Size consistency of a 2-RDM bound: the π electrons of acrolein with its C2–H7 bond stretched to 2.05 Å, far from 5 electrons in 4 orbitals of the nitrate radical with its O1–N, N–O3 and N–O4 bonds stretched to 1.45 Å

A. Acrolein (C₃H₄O, SMILES C=CC=O, with its heavy atoms numbered from the left), with its C2–H7 bond stretched from 1.08 to 2.05 Å. Bond lengths in Å: C1–C2 1.33; C3–O 1.20. We keep 4 electrons in 4 delocalized RHF/6-31G* orbitals, named by their main parts, and freeze the other 26. Filled in the mean field: 1 = p(C2) + p(C3) + p(O), 2 = p(C1) + p(C2) − p(O). Empty: 3 = p(C1) − p(C2) − p(C3) + p(O), 4 = p(C1) − p(C2) + p(C3) − p(O).

B. The nitrate radical (NO₃, SMILES O=[N+]([O-])[O], with its heavy atoms numbered from the left), with its O1–N, N–O3 and N–O4 bonds stretched from 1.22 to 1.45 Å. It lies in the xz plane. We keep 5 electrons in 4 atom-centred combinations of ROHF/6-31G* orbitals of the doublet, and freeze the other 26. They are 5 = px(O1), 6 = py(N), 7 = py(O3), 8 = py(O4).

H = Σ h_pq E_pq + ½ Σ (pq|rs)(E_pq E_rs − δ_qr E_ps), where E_pq = a_p†a_q + b_p†b_q, and a and b annihilate up and down electrons. Our bounds are for this finite model, defined by these rounded integrals, with h_pq = h_qp, (pq|rs) = (qp|rs) = (rs|pq) and all others zero. All energies are in millihartree.
h11 = −1534, h22 = −1300, h33 = −1122, h44 = −1005, h55 = −1718, h66 = −1946, h77 = −1870, h88 = −1870, h12 = 50, h13 = 15, h14 = 22, h23 = 94, h24 = 29, h34 = 90, h67 = −80, h68 = −80, h78 = −2
(11|11) = 486, (11|22) = 290, (11|33) = 363, (11|44) = 373, (22|22) = 394, (22|33) = 351, (22|44) = 360, (33|33) = 377, (33|44) = 378, (44|44) = 415, (55|55) = 813, (55|66) = 350, (55|77) = 218, (55|88) = 218, (66|66) = 725, (66|77) = 333, (66|88) = 333, (77|77) = 781, (77|88) = 207, (88|88) = 781
(12|12) = 82, (13|13) = 85, (14|14) = 68, (23|23) = 87, (24|24) = 72, (34|34) = 139, (56|56) = 2, (57|57) = 1, (58|58) = 1, (67|67) = 4, (68|68) = 4
(11|12) = −98, (11|13) = 31, (11|14) = −20, (11|23) = −79, (11|24) = 6, (11|34) = −123, (22|12) = 48, (22|13) = −2, (22|14) = −17, (22|23) = 18, (22|24) = −21, (22|34) = 69, (33|12) = −5, (33|14) = 6, (33|23) = 3, (33|24) = 6, (33|34) = −9, (44|12) = 8, (44|13) = −36, (44|14) = 11, (44|23) = −27, (44|24) = −42, (44|34) = −14, (55|67) = −10, (55|68) = −10, (55|78) = 2, (66|67) = −9, (66|68) = −9, (77|67) = −2, (77|68) = −4, (77|78) = 3, (88|67) = −4, (88|68) = −2, (88|78) = 3
(12|13) = −46, (12|14) = 20, (12|23) = 43, (12|24) = −32, (12|34) = 88, (13|14) = −56, (13|23) = −6, (13|24) = 50, (13|34) = −7, (14|23) = 38, (14|34) = −14, (23|24) = 39, (23|34) = 59, (24|34) = −15, (56|57) = −1, (56|58) = −1

A and B are so far apart that they don't interact, but we treat them as one system, so N = 9. Does the error of a lower bound add over the two, and how cheaply can we bound the energy E of the lowest doublet to within 0.2, using no density matrix that covers a whole molecule? The variational 2-RDM (two-electron reduced density matrix) lower bound, or bootstrap, is a semidefinite program. Its unknowns are the one- and two-body moments (expectation values), and it minimizes ⟨H⟩ under conditions that the true state meets. The moments that it finds, the minimizer, need not be those of any state. They can be taken real, and averaged over spin rotations, the changes of orbitals' signs that leave H unchanged and a common phase of A's orbitals. For an open shell, averaging over rotations makes the program smaller but the bound weaker. We start with the sum rules ⟨N⟩ = 9, ⟨E_pq N⟩ = 9⟨E_pq⟩ and ⟨S²⟩ = ¾, and with ⟨O†O⟩ ≥ 0 for every O that removes two electrons (the P condition), adds two (Q) or moves one (G). At each step we try further conditions, going on to larger ones, up to a limit, if none gains much. We shortlist them by their results, and from that list keep the cheapest that meets the target, or else the cheapest that gains at least half as much as the best.

For orbital 1, say, α1 = a1†a1, β1 = b1†b1, α1′ = 1 − α1, n1 = E11, m1 = 2 − n1, q1 = n1 − 1, S1 is its spin, and z1 and s1 project on zero and single occupation. A configuration lists the number of electrons in each orbital. The upper bound comes from a trial state, here the lowest doublet eigenvector, at −10137.669. Its main configurations, with their weights rounded down, are 22001121 29.6%, 22001112 29.6%, 22001022 18.9%, 22001211 12.2%, 22001220 0.82%, 22001202 0.82%. Numbers are computed in floating point unless they are called proved. Proved bounds are rounded outwards. Unproved energies and gains can be off by 1 in their last digit, as we round them so that they add up. Working uses the printed numbers, an expectation value given without working uses the unrounded moments, and a 0 may be a small number rounded.

The best way to share the electrons is A with 4 electrons and spin 0, at −3848.734, and B with 5 electrons and spin ½, at −6288.935. On each alone, P, Q and G leave gaps of 1.118 and 0.187, which add up to 1.305. H has no terms that link A and B, so equally good minimizers can differ in the moments that do, and a difference or violation there may cost no energy.

Step 1. P, Q and G give −10139.962, which leaves a gap of 2.293. We show a few of the moments, rounded, in units of 10⁻⁴. We mostly pick ones that differ a lot from the trial state's, or that a test below depends on.
moment | meaning | trial state | minimizer
s5 | px(O1) of B singly occupied | 10000 | 9992
s7 | py(O3) of B singly occupied | 4548 | 4576
q5q6 | excess electrons in px(O1) of B times excess electrons in py(N) of B | 0 | −49
S2·S5 | spin correlation of orbital 2 and px(O1) of B | 0 | −407
S5·S6 | spin correlation of px(O1) of B and py(N) of B | 18 | 284
E21 | an electron from orbital 1 to orbital 2 | 86 | 94
E42² | a pair from orbital 2 to orbital 4 | −1447 | −1718
Against the trial state, the minimizer changes the terms of H that move no electrons by −2.81. Among the others, it saves most on moving a pair from orbital 2 to orbital 4 (−1.96), then an electron from orbital 1 to orbital 2 (−1.66), then a pair from orbital 2 to orbital 3 (−1.53).

From the trial state to the minimizer, A's mean number of electrons goes 4.0000 → 3.9982, its variance 0.0000 → 0.0021 and its squared spin 0.0000 → 0.0021. A's energy changes by −0.796, and B's by −1.497.

At each step we separately build a bound on each molecule's own energy, and may reserve a numbered test for one of them, even if other kinds of test promise more. To find the other numbered tests, we scan thousands of simple inequalities at the minimizer, and pick a few that it breaks, favouring short ones with a large estimated gain. For contrast, we sometimes add one that it meets.

(1) An orbital that is empty or doubly occupied acts as a spin ½ (Anderson's pseudospin), which adding a pair flips. W = ¼[(n5 − 1)(n6 − 1) + (E56² + E65²)] is a product of the pseudospins of px(O1) of B and py(N) of B. It is ¼ or −¾ if neither is singly occupied, and otherwise 0. So W ≥ −¾(1 − s5).
⟨¾(1 − s5) + W⟩ = ⟨¾ − ¾ s5 + ¼ q5q6 + ½ E65²⟩ = 7500 − ¾(9992) + ¼(−49) + ½(0) = −6.25, which is impossible. The trial state gives 0.

Erdahl's T1 condition is ⟨O†O + OO†⟩ ≥ 0 for any sum O of products of three annihilators. The three-body terms cancel.
(2) This tests a diagonal element of T1 on px(O1) of B and py(N) of B, with u = a5b5a6, writing (u,v) for ⟨u†v + vu†⟩.
(u,u) = ⟨α5β5α6 + α5′β5′α6′⟩ = ⟨½ − ½ s5 + ½ q5q6⟩ = 5000 − ½(9992) + ½(−49) = −20.5, which is impossible. The trial state gives 0.

(3) Let F be the part of H on molecule B.
Diagonalizing it for each number of electrons and spin that can occur there, and rounding down to eighths, shows that F is at least: (0, 0) 0, (1, ½) −2028.125, (2, 0) −3667.25, (2, 1) −3630.25, (3, ½) −4906.375, (3, 3/2) −4887.125, (4, 0) −5863.625, (4, 1) −5865.375, (4, 2) −5757, (5, ½) −6289, (5, 3/2) −6182.25, (6, 0) −6281.25, (6, 1) −6287, (7, ½) −5961.125, (8, 0) −5096.
With X = n5 + n6 + n7 + n8 − 5 and T = S5 + S6 + S7 + S8, it follows that F ≥ L = −6318 − 194 X + 151 X² + 36 T². This is a subsystem constraint.
As plain numbers, the minimizer has ⟨F⟩ = −6290.43, ⟨X⟩ = 0.0018, ⟨X²⟩ = 0.0021 and ⟨T²⟩ = 0.8315, so ⟨F − L⟩ = −6290.43 + 6318 + 194(0.0018) − 151(0.0021) − 36(0.8315) ≈ −2.33, which is impossible. The trial state gives 2.07. Mixing in 2.33/4.4 ≈ 53% of the trial state would repair it, so alone it can close at most that much of the gap.

T2 is like T1, but for products of a creator followed by two annihilators. Braces limit O to some orbitals. Doublet or quartet limits O to that spin. We can ask that a few orbitals have a positive reduced density matrix, with only the electron numbers and spins that the other orbitals can complete. Its higher moments are new unknowns, shared with any other condition on those orbitals.
A condition's cost is its number of Lagrange multipliers: one for an equation or inequality, and r(r + 1)/2 for each spin block with r rows, which makes 6304 for P, Q and G. Its least eigenvalue is that of its matrix at the current minimizer, in the moments' units, with a row for each distinct product of operators. Its gain is the rise in the bound when we add it and solve again. A density matrix has a row for each allowed state. Higher moments are chosen to make the least eigenvalue as large as possible, even where kept conditions share them.
We usually include T1 or T2 on one whole molecule, drawn at random. To search for good orbitals for another condition, we estimate the gains of many choices, solve with up to three of the most promising, and list the best. Other candidates may just take the orbitals of a numbered test. In all we solve with 12 conditions, and list 9.
condition | cost | least eigenvalue | gain
(3) alone | 1 | – | 0.037
density matrix of {5,6} | 15 | −5.1 | 0.266
(2) for every choice of orbitals | 56 | – | 0.268
(1) for every choice of orbitals | 56 | – | 0.066
density matrix of {1,3,4} | 105 | −3.7 | 0.661
T1 on {5,6,7,8} | 220 | −133 | 0.899
T1 on {1,2,3,4} | 220 | −59 | 1.168
density matrices of {1,2,4}, {1,3,4}, {2,3,4} and {6,7,8} | 420 | −4.5 | 1.292
quartet T2 on {1,2,3,4,8} | 1275 | −54 | 1.146
We keep the density matrix of {1,3,4}, and the gap falls to 1.632.

Step 2.
moment | meaning | trial state | minimizer
m1m2 | holes in orbital 1 times holes in orbital 2 | 201 | 290
q5q7 | excess electrons in px(O1) of B times excess electrons in py(O3) of B | 0 | 31
S3·S5 | spin correlation of orbital 3 and px(O1) of B | 0 | −257
E32² | a pair from orbital 2 to orbital 3 | −2918 | −3066
E86q5 | an electron from py(N) of B to py(O4) of B, times excess electrons in px(O1) of B | 0 | 58

A's mean number of electrons goes 4.0000 → 3.9989, its variance 0.0000 → 0.0021 and its squared spin 0.0000 → 0.0025. A's energy changes by −0.232, and B's by −1.400.

(4) An odd number of electrons in py(O3) of B and py(O4) of B leaves a net spin. With Y = 2 q5 − q7 − q8 + 1 and T = S7 + S8, Y + 2Tz is odd, so its square is at least 1, and averaging over rotations gives 3Y² + 4T² ≥ 3.
⟨Y²⟩ = ⟨7 + 4 q5 − 2 q7 − 2 q8 − 4 s5 − s7 − s8 − 4 q5q7 − 4 q5q8 + 2 q7q8⟩ = 70000 + 4(8) − 2(5256) − 2(5256) − 4(9992) − 4580 − 4580 − 4(31) − 4(31) + 2(1884) = 3400
⟨T²⟩ = ⟨¾ s7 + ¾ s8 + 2 S7·S8⟩ = ¾(4580) + ¾(4580) + 2(−1010) = 4850
⟨3Y² + 4T² − 3⟩ = 3(3400) + 4(4850) − 30000 = −400, which is impossible. The trial state gives 0.

(5) This tests the amplitude for moving an electron from py(N) of B to py(O4) of B with the T1 operators u = a5b5a6 and v = a5b5a8.
(u,u) = ⟨α5β5α6 + α5′β5′α6′⟩ = ⟨½ − ½ s5 + ½ q5q6⟩ = 5000 − ½(9992) + ½(−49) = −20.5, which is already impossible
(v,v) = ⟨α5β5α8 + α5′β5′α8′⟩ = ⟨½ − ½ s5 + ½ q5q8⟩ = 5000 − ½(9992) + ½(31) = 19.5
(u,v) = ⟨−a8†a6 + a8†a6α5 + a8†a6β5⟩ = ⟨½ E86q5⟩ = ½(58) = 29
For O = 2u − v, (O,O) = 4(−20.5) + 19.5 − 4(29) = −178.5, which is impossible. The trial state gives 0.

(6) Let F be the part of H on molecule A.
Diagonalizing it for each number of electrons and spin that can occur there shows that F is at least: (0, 0) 0, (1, ½) −1544.875, (2, 0) −2678.25, (2, 1) −2646.625, (3, ½) −3430.75, (3, 3/2) −3224.5, (4, 0) −3848.75, (4, 1) −3676.375, (4, 2) −3379, (5, ½) −3689.125, (5, 3/2) −3401.25, (6, 0) −3203.125, (6, 1) −3107, (7, ½) −2227.5, (8, 0) −856.
With X = n1 + n2 + n3 + n4 − 4 and T = S1 + S2 + S3 + S4, it follows that F ≥ L = −3849 − 115 X + 204 X² + 78 T².
As plain numbers, the minimizer has ⟨F⟩ = −3848.97, ⟨X⟩ = −0.0011, ⟨X²⟩ = 0.0022 and ⟨T²⟩ = 0.0025, so ⟨F − L⟩ = −3848.97 + 3849 + 115(−0.0011) − 204(0.0022) − 78(0.0025) ≈ −0.74, which is impossible. The trial state gives 0.27. So alone it can close at most 0.74/1.01 ≈ 73% of the gap.

Three sets in braces give the orbitals for each of O's three factors. Three-positivity is ⟨O†O⟩ ≥ 0 for every O with terms of degree one and three, with the three-body moments as new unknowns. The Brillouin conditions are ⟨[H, E_pq]⟩ = 0, which holds in any eigenstate.
We solve with 14 conditions, and list 11.
condition | cost | least eigenvalue | gain
(6) alone | 1 | – | 0.281
T1 on {5}{5}{6,8} | 3 | −36 | 0.309
Brillouin conditions | 28 | – | 0.001
density matrix of {5,7,8} | 105 | −15 | 0.296
density matrix of {5,6,8} | 105 | −6.9 | 0.340
T1 on {5,6,7,8} | 220 | −136 | 0.945
density matrices of {5,6,7}, {5,6,8}, {5,7,8} and {6,7,8} | 420 | −15 | 0.944
density matrix of {1,6,7,8} | 944 | −0.57 | 0.330
three-positivity on {6,7,8} | 1094 | −41 | 0.301
quartet T2 on {1,2,3,4,6} | 1275 | −30 | 0.549
T2 on {1,2,3,4} | 2380 | −44 | 0.735
We keep T1 on {5,6,7,8}, and the gap falls to 0.687.

Step 3.
moment | meaning | trial state | minimizer
m2n3 | holes in orbital 2 times electrons in orbital 3 | 1296 | 1374
m2n4 | holes in orbital 2 times electrons in orbital 4 | 582 | 632
S4·S5 | spin correlation of orbital 4 and px(O1) of B | 0 | −53
S5·S6 | spin correlation of px(O1) of B and py(N) of B | 18 | 122
E32² | a pair from orbital 2 to orbital 3 | −2918 | −3043

A's mean number of electrons goes 4.0000 → 3.9997, its variance 0.0000 → 0.0004 and its squared spin 0.0000 → 0.0010. A's energy changes by −0.609, and B's by −0.078.

(7) This tests the amplitude for moving an electron from orbital 1 to orbital 2 with the T1 operators u = b2a3a4, v = b1a3a4, w = a1a3b4 and x = a2b2a3.
(u,u) = ⟨β2α3α4 + β2′α3′α4′⟩ = ⟨½ m2 − ¼ m2n3 − ¼ m2n4 + ¼ n3n4 − ⅓ S2·S3 − ⅓ S2·S4 + ⅓ S3·S4⟩ = −1, which is already impossible
(v,v) = ⟨β1α3α4 + β1′α3′α4′⟩ = ⟨½ m1 − ¼ m1n3 − ¼ m1n4 + ¼ n3n4 − ⅓ S1·S3 − ⅓ S1·S4 + ⅓ S3·S4⟩ = 14
(w,w) = ⟨α1α3β4 + α1′α3′β4′⟩ = ⟨½ m1 − ¼ m1n3 − ¼ m1n4 + ¼ n3n4 + ⅓ S1·S3 − ⅓ S1·S4 − ⅓ S3·S4⟩ = 122
(x,x) = ⟨α2β2α3 + α2′β2′α3′⟩ = ⟨½ n3 + z2 − ½ m2n3⟩ = 225
(u,v) = ⟨−b2†b1 + b2†b1α3 + b2†b1α4⟩ = ⟨−½ E21 + ⅓ E21n3 + ⅓ E21n4 + ⅙ E31E23 + ⅙ E41E24⟩ = −16
(u,w) = ⟨−a4†b2†b4a1⟩ = ⟨−⅙ E21n4 − ⅓ E41E24⟩ = 32
(u,x) = ⟨−a4†a2β2′ + a4†a2α3⟩ = ⟨−½ E42m2 + ⅙ E42n3 − ⅙ E32E43⟩ = 19
(v,w) = ⟨−a1†b4†b1a4⟩ = ⟨⅔ S1·S4⟩ = 14
(v,x) = ⟨a4†b1†b2a2⟩ = ⟨½ E12E42⟩ = 8
(w,x) = ⟨−a1†b4†b2a2⟩ = ⟨−½ E12E42⟩ = −8
For O = 7u + 4v − 2w − x, (O,O) = 49(−1) + 16(14) + 4(122) + 225 + 56(−16) − 28(32) − 14(19) − 16(14) − 8(8) + 4(−8) = −1490, which is impossible. The trial state gives 233.

(8) Let T = S1 + S2 + S5, the spin of orbitals 1, 2 and 5, and X = s5 − s1 − s2. If just 5 is singly occupied, X = 1 and a spin is left over, so T² ≥ ¾. Otherwise X ≤ 0. So T² ≥ ¾X.
⟨T² − ¾X⟩ = ⟨(3/2) s1 + (3/2) s2 + 2 S1·S2 + 2 S1·S5 + 2 S2·S5⟩ = (3/2)(140) + (3/2)(133) + 2(−81) + 2(−51) + 2(3) = 151.5, so it holds. The trial state gives 288.

We solve with 11 conditions, and list 8.
condition | cost | least eigenvalue | gain
(8) alone | 1 | – | 0.000
T1 on {3,4}{1,2,3}{1,2,4} | 181 | −30 | 0.604
T1 on {1,2,3,4} | 220 | −32 | 0.645
quartet T2 on {1,2,3,4} | 300 | −27 | 0.528
density matrices of {1,2,3}, {1,2,4} and {2,3,4} | 315 | −2.2 | 0.448
density matrix of {1,2,4,6} | 944 | −0.30 | 0.206
three-positivity on {1,2,3} | 1094 | −12 | 0.243
T2 on {1,2,3,4} | 2380 | −37 | 0.646
We keep T1 on {3,4}{1,2,3}{1,2,4}, and the gap falls to 0.083.

In place of our additions, the density matrices of {1,2,3,4} and {5,6,7,8} would treat each molecule exactly, cost 1888 and leave 0.000. Since H conserves A's number of electrons, we could also fix it with further sum rules, and take the least of the bounds for all possible numbers. For those nearest the trial state's, P, Q and G alone then give −9720.994 for 3, −10139.087 for 4 and −9565.465 for 5.

T2′ extends T2 by letting each of its two squares add its own single annihilators, on any of the same orbitals, to O.
Our three additions cost 506, and meet the target. Leaving out each addition in turn would lose 0.016, 1.046 and 0.604. So the density matrix of {1,3,4}, the costliest that the target can spare, could now be dropped, which would save 105 and leave a gap of 0.099. For comparison, P, Q and G would leave 0.034 with all of T1 at a cost of 15792, or 0.000 with all of T2′ at a cost of 164856.

For the member of the multiplet with Sz = S, which S₊ annihilates, instead of the average over rotations, P, Q and G alone would cost 18200 and leave an energy gap of 1.806.

For the conditions that we kept, the Lagrange multipliers write H as a constant plus terms with nonnegative expectation values (a sum-of-squares certificate, too long to print). Rounding them and the trial state, checking in exact arithmetic and rounding the result outwards proves −10137.753 ≤ E ≤ −10137.668.
Evaluating the certificate in the trial state shows where the remaining gap is, rounded so as to add up: 0.013 in P, 0.004 in Q, 0.061 in G, 0.002 in the density matrix of {1,3,4} and 0.003 in T1 on {3,4}{1,2,3}{1,2,4}. The other condition has under 0.001.